Stark shift of 3-aminopyridazine at 3 kV/cm

Treat 3-aminopyridazine (SMILES Nc1cccnn1) as a rigid rotor with principal axes a, b and c, ignoring nuclear spin and any torsion or inversion (whose tunnelling can average away a component of a real dipole). Its calculated dipole (B3LYP/def2-SVPD) is 1.63 D along the a axis, 4.04 D along the b axis and 0.64 D along the c axis. With no angular momentum about the field, a state is a function of the field's direction n = (x, y, z) in the frame (a, b, c). In GHz, with its rounded rotational constants, a coupling of 0.5034 per D·kV/cm and L = −i n×∇ on the unit sphere,

H = 5.87 L_x² + 2.8 L_y² + 1.9 L_z² − 2.46x − 6.1y − 0.97z.

Bound its lowest eigenvalue E, and how well 3 kV/cm orients the dipole. All claims are about this model, not about experiment.

Bounds, including derived ones and any figure marked "at least", are rounded outwards (lower ones down, upper ones up), and the field term's minimum is rounded down. Gaps and percentages come from the printed bounds.

The field term alone gives E ≥ −6.64850. To use the kinetic energy, take Barta's bound E ≥ min Hψ/ψ with ψ = exp(k·n). The linear part of this local energy is (4.7k_x − 2.46)x + (7.77k_y − 6.1)y + (8.67k_z − 0.97)z, and the rest is −5.87(n×k)_x² − 2.8(n×k)_y² − 1.9(n×k)_z². Cancelling the linear part, with k ≈ (0.523, 0.785, 0.112), proves E ≥ −4.46. The better choice k = (0.3, 0.53, 0.078) has

Hψ/ψ ≈ −1.05x − 1.9819y − 0.2937z − 0.5507x² + 0.6042xy + 0.131xz − 0.2067y² + 0.4853yz − 1.9009z².

Add 1.938(x² + y² + z² − 1), which is zero, and complete the squares:

1.387(x + 0.2178y + 0.04723z − 0.3784)² + 1.665(y + 0.1371z − 0.5263)² + 0.002701(z − 0.6882)² − 2.5994.

Done in exact fractions, this gives E ≥ −2.600.

From above, k = (0.42, 0.68, 0.1) has |⟨n⟩| = coth 2|k| − 1/(2|k|) = 0.462322, with |k| = 0.805481, and energy (0.462322/0.805481)(2.35·0.42² + 3.885·0.68² + 4.335·0.1² − 2.46·0.42 − 6.1·0.68 − 0.97·0.1). Hence E ≤ −1.735.

For a convergent ladder, keep the spherical harmonics up to J, and within the rest replace the field term by its minimum, about −6.64850. That lowers H and leaves only shell J + 1 coupled; higher shells lie above 1.9(J + 2)(J + 3) − 6.64850. At J = 0 the coupled levels solve E = −2.46²/[3(−1.948 − E)] − 6.1²/[3(1.122 − E)] − 0.97²/[3(2.022 − E)], and the bound is the least of all these.

J | lower | Ritz (upper) | gap/|E| | time
0 | −3.8 | 0 | 217% | 5 ms
1 | −1.81 | −1.66 | 8.5% | 7 ms
2 | −1.7555 | −1.7536 | 0.11% | 7 ms
3 | −1.7550974 | −1.7550875 | 0.00056% | 6 ms
4 | −1.7550961 | −1.7550960 | 5.7×10⁻⁶% | 7 ms

So the exponentials miss E by 48% from below and 1.1% from above, and the ladder passes them at J = 1 and J = 2. Second-order perturbation theory, −(2.46²/4.7 + 6.1²/7.77 + 0.97²/8.67)/3 = −2.062, is too low by at least 0.30. Harmonic libration about the field, with quanta 5.055 and 8.511, gives half their sum less 6.64850, or 0.135, too high by at least 1.8. Taken alone, the dipole along a gives [−0.40411, −0.40410], the dipole along b gives [−1.4191, −1.4190] and the dipole along c gives [−0.036068, −0.036067]; their sum is too low by at least 0.10.

E is concave in the field, and its slope against the relative field is −√(2.46² + 6.1² + 0.97²)⟨cos⟩, for the angle between dipole and field. At 2.97 and 3.03 kV/cm it is at least −1.72448 and −1.7859, against at most −1.75509 midway. So (−1.72448 + 1.75509)/0.01 ≤ √(2.46² + 6.1² + 0.97²)⟨cos⟩ ≤ (−1.75509 + 1.7859)/0.01, and for 3-aminopyridazine ⟨cos⟩ lies in [0.4604, 0.4635]. The last Ritz state has ⟨n⟩ = (0.242, 0.397, 0.057), uncertified, for a dipole along (0.37, 0.918, 0.146). The next eigenvalue of this H, 4.7 above E without a field, lies in [4.129685, 4.129687] by the last row's matrices, which is 5.88478 to 5.88479 above it.

Gaps and ratios use the printed bounds unless stated. Intermediate decimals and uncertified values are each rounded from full precision, but the libration estimate uses the printed ones. The comparisons with E use the table's best bounds, which are tighter than the worked exponentials'.